Which of P, Q, G, T1 and T2 are needed: 11 electrons in 8 orbitals of CoOF⁻ with its Co–O bond stretched to 3.10 Å

CoOF⁻, bent to 120°, with its Co–O bond stretched from 1.62 to 3.10 Å. It lies in the xy plane. We keep 11 electrons in 8 atom-centred combinations of ROHF/def2-SVP orbitals of the doublet, and freeze the other 34. They are 1 = s(O), 2 = p(F), 3 = pz(O), 4 = p(O), 5 = s(Co), 6 = p(O→Co), 7 = d(Co), 8 = d′(Co).

H = Σ h_pq E_pq + ½ Σ (pq|rs)(E_pq E_rs − δ_qr E_ps), where E_pq = a_p†a_q + b_p†b_q, and a and b annihilate up and down electrons. Our bounds are for this finite model, defined by these rounded integrals, with h_pq = h_qp, (pq|rs) = (qp|rs) = (rs|pq) and all others zero. Repulsion integrals under 2 were replaced by their mean field. All energies are in millihartree.
h11 = −5379, h22 = −2618, h33 = −4746, h44 = −4747, h55 = −2165, h66 = −4736, h77 = −2719, h88 = −2715, h12 = −6, h14 = 11, h15 = −60, h16 = −100, h17 = 14, h18 = −5, h24 = 1, h25 = −80, h26 = −32, h27 = 3, h28 = −79, h45 = 2, h46 = 1, h47 = −1, h48 = −1, h56 = 80, h57 = 21, h58 = 83, h67 = 3, h68 = −11, h78 = −1
(11|11) = 782, (11|22) = 123, (11|33) = 754, (11|44) = 754, (11|55) = 178, (11|66) = 742, (11|77) = 170, (11|88) = 169, (22|22) = 850, (22|33) = 123, (22|44) = 124, (22|55) = 213, (22|66) = 134, (22|77) = 295, (22|88) = 323, (33|33) = 784, (33|44) = 706, (33|55) = 177, (33|66) = 696, (33|77) = 169, (33|88) = 168, (44|44) = 784, (44|55) = 177, (44|66) = 696, (44|77) = 169, (44|88) = 169, (55|55) = 276, (55|66) = 186, (55|77) = 355, (55|88) = 352, (66|66) = 763, (66|77) = 180, (66|88) = 180, (77|77) = 971, (77|88) = 863, (88|88) = 925
(13|13) = 154, (14|14) = 154, (16|16) = 149, (25|25) = 3, (28|28) = 5, (34|34) = 39, (36|36) = 38, (46|46) = 38, (56|56) = 4, (57|57) = 7, (58|58) = 12, (78|78) = 41
(11|12) = 2, (11|15) = 7, (11|16) = −8, (11|17) = −2, (11|26) = 5, (11|28) = −2, (11|56) = −26, (11|57) = −3, (11|68) = 3, (22|14) = −4, (22|15) = −3, (22|16) = 10, (22|25) = 12, (22|26) = 10, (22|28) = 6, (22|56) = −3, (22|58) = −9, (22|68) = −10, (33|12) = 2, (33|15) = 6, (33|16) = 4, (33|17) = −2, (33|26) = 5, (33|28) = −2, (33|56) = −23, (33|57) = −2, (33|68) = 3, (44|12) = 2, (44|15) = 6, (44|16) = 4, (44|17) = −2, (44|26) = 5, (44|28) = −2, (44|56) = −23, (44|57) = −3, (44|68) = 3, (55|15) = −3, (55|16) = 20, (55|25) = 6, (55|28) = −3, (55|56) = 4, (55|58) = −7, (66|12) = 2, (66|15) = 6, (66|16) = 14, (66|17) = −2, (66|26) = 6, (66|28) = −2, (66|56) = −25, (66|57) = −3, (66|68) = 3, (77|14) = −2, (77|15) = −6, (77|16) = 20, (77|17) = 4, (77|25) = 20, (77|26) = −2, (77|28) = −17, (77|47) = −2, (77|48) = −2, (77|57) = −9, (77|58) = −55, (77|67) = 5, (88|15) = −6, (88|16) = 19, (88|17) = 4, (88|25) = 21, (88|28) = −14, (88|47) = −2, (88|48) = −2, (88|57) = −8, (88|58) = −58, (88|67) = 5
(13|35) = 2, (13|36) = 5, (14|45) = 2, (14|46) = 5, (15|16) = −8, (16|56) = 5, (25|58) = −2, (27|78) = −3, (28|58) = 2, (35|36) = −2, (45|46) = −2, (57|78) = −5

We want the energy E of the lowest doublet to within 7. In which order should the standard conditions be added, and which make others redundant? The variational 2-RDM (two-electron reduced density matrix) lower bound, or bootstrap, is a semidefinite program. Its unknowns are the one- and two-body moments (expectation values), and it minimizes ⟨H⟩ under conditions that the true state meets. The moments that it finds, the minimizer, need not be those of any state. They can be taken real, and averaged over spin rotations and the changes of orbitals' signs that leave H unchanged. For an open shell, averaging over rotations makes the program smaller but the bound weaker. They obey the sum rules ⟨N⟩ = 11, ⟨E_pq N⟩ = 11⟨E_pq⟩ and ⟨S²⟩ = ¾. The usual conditions are ⟨O†O⟩ ≥ 0 for every O that removes two electrons (the P condition), adds two (Q) or moves one (G), and each splits into a singlet and a triplet block by the spin of O. We start with P alone. We leave aside doublet T2, which is by far the largest block. At each step we try several further conditions, and keep the cheapest that meets the target, or else the cheapest that gains at least two thirds as much as the best.

For orbital 1, say, α1 = a1†a1, β1 = b1†b1, α1′ = 1 − α1, n1 = E11, m1 = 2 − n1, q1 = n1 − 1, S1 is its spin, and z1 and s1 project on zero and single occupation. A configuration lists the number of electrons in each orbital. The upper bound comes from a trial state, here the lowest doublet eigenvector, at −23812.049. Its main configurations, with their weights rounded down, are 22212110 70.6%, 22211210 19.5%, 21212111 6.3%, 21211211 2.2%, 22211111 0.34%, 22210211 0.23%. Numbers are computed in floating point unless they are called proved. Proved bounds are rounded outwards. Unproved energies and gains can be off by 1 in their last digit, as we round them so that they add up. Working uses the printed numbers, an expectation value given without working uses the unrounded moments, and a 0 may be a small number rounded.

Step 1. P alone gives −37396.036, which leaves a gap of 13583.987. We show a few of the moments, rounded, in units of 10⁻³. We mostly pick ones that differ a lot from the trial state's, or that a test below depends on.
moment | meaning | trial state | minimizer
m1 | holes in s(O) | 1 | −3485
z1 | s(O) empty | 0 | −4485
m1m2 | holes in s(O) times holes in p(F) | 0 | 34270
m1m3 | holes in s(O) times holes in pz(O) | 0 | −6971
S1·S2 | spin correlation of s(O) and p(F) | 0 | −3519
E52 | an electron from p(F) to s(Co) | 38 | 296
E82 | an electron from p(F) to d′(Co) | 404 | 1266
Against the trial state, the minimizer changes the terms of H that move no electrons by −13395.61. Among the others, it saves most on moving an electron from p(F) to d′(Co) (−165.83).

To find the numbered tests, we scan thousands of simple inequalities at the minimizer, and pick a few that it breaks, favouring short ones with a large estimated gain.

(1) This tests a diagonal element of G on s(O), with u = α1′.
⟨u†u⟩ = ⟨α1′⟩ = ⟨½ m1⟩ = ½(−3485) = −1742.5, which is impossible. The trial state gives 0.4.

(2) This tests a diagonal element of Q on s(O) and pz(O), with u = a1†b3†.
⟨u†u⟩ = ⟨α1′β3′⟩ = ⟨¼ m1m3 − ⅓ S1·S3⟩ = ¼(−6971) − ⅓(0) ≈ −1743, which is impossible. The trial state gives 0.

Erdahl's T1 condition is ⟨O†O + OO†⟩ ≥ 0 for any sum O of products of three annihilators. The three-body terms cancel. T2 is like T1, but for products of a creator followed by two annihilators. Doublet or quartet limits O to that spin.
A condition's cost is its number of Lagrange multipliers: one for an equation or inequality, and r(r + 1)/2 for each spin block with r rows, which makes 6304 for P, Q and G. Its least eigenvalue is that of its matrix at the current minimizer, in the moments' units, with a row for each distinct product of operators. Its gain is the rise in the bound when we add it and solve again.
condition | cost | least eigenvalue | gain
singlet Q | 666 | −4498 | 7751.013
triplet Q | 406 | −1755 | 6398.903
singlet G | 2080 | −24740 | 12893.399
triplet G | 2080 | −12245 | 8592.902
doublet T1 | 14196 | −4499 | 9853.051
quartet T1 | 1596 | −1755 | 5668.762
quartet T2 | 25200 | −12245 | 11860.025
We keep singlet G, and the gap falls to 690.588.

Step 2.
moment | meaning | trial state | minimizer
m1 | holes in s(O) | 1 | −1542
z1 | s(O) empty | 0 | 1968
S1·S2 | spin correlation of s(O) and p(F) | 0 | −664
E31² | a pair from s(O) to pz(O) | 0 | −926
E41² | a pair from s(O) to p(O) | 0 | −926

(3) This tests the spins and occupations of s(O) and p(F) with the G operators u = α1′ and v = β2′.
⟨u†u⟩ = ⟨α1′⟩ = ⟨½ m1⟩ = ½(−1542) = −771, which is already impossible
⟨v†v⟩ = ⟨β2′⟩ = ⟨½ m2⟩ = ½(284) = 142
⟨u†v⟩ = ⟨α1′β2′⟩ = ⟨¼ m1m2 − ⅓ S1·S2⟩ = ¼(−438) − ⅓(−664) ≈ 112
For O = 4u − v, ⟨O†O⟩ = 16(−771) + 142 − 8(112) = −13090, which is impossible. The trial state gives 51.

(4) The spin of p(O) can couple to s(O) only while that holds one electron, and S1·S4 is −¾ in a singlet and ¼ in a triplet. So S1·S4 ≥ −¾ s1.
⟨¾ s1 + S1·S4⟩ = ¾(−5478) + (−536) = −4644.5, which is impossible. The trial state gives 0.7.

condition | cost | least eigenvalue | gain
singlet Q | 666 | −158 | 107.293
triplet Q | 406 | −571 | 535.145
triplet G | 2080 | −2970 | 549.848
doublet T1 | 14196 | −139 | 102.042
quartet T1 | 1596 | −139 | 73.275
quartet T2 | 25200 | −3350 | 560.029
The last addition has cut the gain of doublet T1 from 9853.051 to 102.042. We keep triplet Q, and the gap falls to 155.443.

Step 3.
moment | meaning | trial state | minimizer
m3 | holes in pz(O) | 0 | 506
q4 | excess electrons in p(O) | 0 | 492
z3 | pz(O) empty | 0 | −125
S3·S7 | spin correlation of pz(O) and d(Co) | 0 | −329
E41² | a pair from s(O) to p(O) | 0 | −190

(5) An odd number of electrons in s(O) and p(F) leaves a net spin. With Y = m1 − m2 − 2 q4 + 1 and T = S1 − S2, Y + 2Tz is odd, so its square is at least 1, and averaging over rotations gives 3Y² + 4T² ≥ 3.
⟨Y²⟩ = ⟨5 + 3 m1 − m2 − 4 q4 + 2 z1 + 2 z2 − 4 s4 − 2 m1m2 − 4 m1q4 + 4 m2q4⟩ = 5000 + 3(46) − 162 − 4(492) + 2(−21) + 2(−30) − 4(757) − 2(7) − 4(23) + 4(80) = 92
⟨T²⟩ = ⟨¾ s1 + ¾ s2 − 2 S1·S2⟩ = ¾(88) + ¾(221) − 2(3) ≈ 226
⟨3Y² + 4T² − 3⟩ = 3(92) + 4(226) − 3000 = −1820, which is impossible. The trial state gives 10.4.

(6) This tests a diagonal element of Q on pz(O), with u = a3†b3†.
⟨u†u⟩ = ⟨α3′β3′⟩ = ⟨z3⟩ = −125, which is impossible. The trial state gives 0.

condition | cost | least eigenvalue | gain
singlet Q | 666 | −427 | 128.516
triplet G | 2080 | −164 | 19.024
doublet T1 | 14196 | −425 | 37.988
quartet T1 | 1596 | −48 | 2.023
quartet T2 | 25200 | −223 | 25.299
The last addition has raised the gain of singlet Q from 107.293 to 128.516. We keep singlet Q, and the gap falls to 26.927.

Step 4.
moment | meaning | trial state | minimizer
m5n8 | holes in s(Co) times electrons in d′(Co) | 33 | 314
S2·S8 | spin correlation of p(F) and d′(Co) | −65 | −76
S4·S7 | spin correlation of p(O) and d(Co) | −538 | −199
S5·S6 | spin correlation of s(Co) and p(O→Co) | −2 | −326
E85 | an electron from s(Co) to d′(Co) | −61 | −210
Against the trial state, the minimizer changes the terms of H that move no electrons by −5.07. Among the others, it saves most on moving an electron from s(Co) to d′(Co) (−12.18), then an electron from p(F) to s(Co) (−5.94).

(7) W = 8 S2·S8 + 3 S2·S7 vanishes unless p(F) has an unpaired electron. If only orbital 8 has one too, W ≥ −6, and if only 7 has, W ≥ −9/4. If both have, W is 11/4 in the quartet and −25/4 or ¾ in the doublets. So W ≥ −(25/4) s2.
⟨(25/4) s2 + 8 S2·S8 + 3 S2·S7⟩ = (25/4)(97) + 8(−76) + 3(−16) ≈ −50, which is impossible. The trial state gives 26.1.

(8) This tests the amplitude for moving an electron from p(F) to d′(Co) with the T1 operators u = a5b5a8, v = a2a5b5 and w = a5b6a8, writing (u,v) for ⟨u†v + vu†⟩.
(u,u) = ⟨α5β5α8 + α5′β5′α8′⟩ = ⟨½ n8 + z5 − ½ m5n8⟩ = ½(302) + 13 − ½(314) = 7
(v,v) = ⟨α2α5β5 + α2′α5′β5′⟩ = ⟨1 − ½ m2 − m5 + z5 + ½ m2m5⟩ = 1000 − ½(98) − 608 + 13 + ½(32) = 372
(w,w) = ⟨α5β6α8 + α5′β6′α8′⟩ = ⟨¼ m5 + ¼ n8 − ¼ m5q6 − ¼ m5n8 + ¼ q6n8 − ⅓ S5·S6 + ⅓ S5·S8 − ⅓ S6·S8⟩ = ¼(608) + ¼(302) − ¼(160) − ¼(314) + ¼(12) − ⅓(−326) + ⅓(−93) − ⅓(32) = 179
(u,v) = ⟨a8†a2 − a8†a2α5′ − a8†a2β5′⟩ = ⟨½ E82 − ½ E82m5⟩ = ½(378) − ½(163) = 107.5
(u,w) = ⟨−b6†b5α5′ + b6†b5α8⟩ = ⟨−½ E65m5 + ⅓ E65n8 + ⅙ E85E68⟩ = −½(96) + ⅓(53) + ⅙(−46) = −38
(v,w) = ⟨a8†b6†b5a2⟩ = ⟨⅙ E62E85 + ⅓ E82E65⟩ = ⅙(−76) + ⅓(168) ≈ 43
For O = 4u − v + w, (O,O) = 16(7) + 372 + 179 − 8(107.5) + 8(−38) − 2(43) = −587, which is impossible. The trial state gives 64.

condition | cost | least eigenvalue | gain
triplet G | 2080 | −113 | 4.624
doublet T1 | 14196 | −94 | 5.264
quartet T1 | 1596 | −66 | 3.303
quartet T2 | 25200 | −200 | 6.621
The last addition has raised the gain of quartet T1 from 2.023 to 3.303. We keep triplet G, and the gap falls to 22.303.

Step 5.
moment | meaning | trial state | minimizer
q4 | excess electrons in p(O) | 0 | 199
m5n8 | holes in s(Co) times electrons in d′(Co) | 33 | 312
S5·S6 | spin correlation of s(Co) and p(O→Co) | −2 | −285
S6·S7 | spin correlation of p(O→Co) and d(Co) | −366 | −82
E85 | an electron from s(Co) to d′(Co) | −61 | −214

(9) X = q4 + q6 − m3, the electrons in pz(O), p(O) and p(O→Co) less 4, takes integer values, so X² ≥ X.
⟨X⟩ = ⟨q4 + q6 − m3⟩ = 199 + 263 − 2 = 460
⟨X²⟩ = ⟨2 + m3 + 2 z3 − s4 − s6 − 2 m3q4 − 2 m3q6 + 2 q4q6⟩ = 2000 + 2 + 2(0) − 800 − 720 − 2(2) − 2(2) + 2(−85) = 304
⟨½X(X − 1)⟩ = ½(304) − ½(460) = −78, which is impossible. The trial state gives 0.4.

(10) This tests the amplitude for moving an electron from p(F) to d′(Co) with the T1 operators u = a5b5a8, v = a2a5b5 and w = b5a6a8.
(u,u) = ⟨α5β5α8 + α5′β5′α8′⟩ = ⟨½ n8 + z5 − ½ m5n8⟩ = 10
(v,v) = ⟨α2α5β5 + α2′α5′β5′⟩ = ⟨1 − ½ m2 − m5 + z5 + ½ m2m5⟩ = 381
(w,w) = ⟨β5α6α8 + β5′α6′α8′⟩ = ⟨¼ m5 + ¼ n8 − ¼ m5q6 − ¼ m5n8 + ¼ q6n8 − ⅓ S5·S6 − ⅓ S5·S8 + ⅓ S6·S8⟩ = 249
(u,v) = ⟨a8†a2 − a8†a2α5′ − a8†a2β5′⟩ = ⟨½ E82 − ½ E82m5⟩ = 102
(u,w) = ⟨a6†a5β5′ − a6†a5α8⟩ = ⟨½ E65m5 − ⅙ E65n8 + ⅙ E85E68⟩ = 32
(v,w) = ⟨a6†a8†a5a2⟩ = ⟨⅙ E62E85 − ⅙ E82E65⟩ = −38
For O = 7u − 2v − w, (O,O) = 49(10) + 4(381) + 249 − 28(102) − 14(32) + 4(−38) = −1193, which is impossible. The trial state gives 315.

condition | cost | least eigenvalue | gain
doublet T1 | 14196 | −90 | 4.840
quartet T1 | 1596 | −25 | 1.145
quartet T2 | 25200 | −35 | 2.008
We keep doublet T1, and the gap falls to 17.463.

We stop here, at our limit of five steps.

The bound falls short of the target.

T2′ extends T2 by letting each of its two squares add its own single annihilators, on any of the same orbitals, to O.
We are left with singlet P, triplet P, singlet G, triplet Q, singlet Q, triplet G and doublet T1, which cost 20500 and leave 17.463. For comparison, P, Q and G leave 22.303, and all nine blocks leave 16.401. Adding all of T2′ to those, at a cost of 164856, would leave 9.513.

For the member of the multiplet with Sz = S, which S₊ annihilates, instead of the average over rotations, P, Q and G alone would cost 18200 and leave an energy gap of 17.200.

For the conditions that we kept, the Lagrange multipliers write H as a constant plus terms with nonnegative expectation values (a sum-of-squares certificate, too long to print). Rounding them and the trial state, checking in exact arithmetic and rounding the result outwards proves −23829.513 ≤ E ≤ −23812.048.
Evaluating the certificate in the trial state shows where the remaining gap is, rounded so as to add up: 0.169 in singlet P, 12.383 in singlet G, 0.280 in triplet Q, 0.364 in singlet Q, 1.737 in triplet G and 2.530 in doublet T1. The other condition has under 0.001.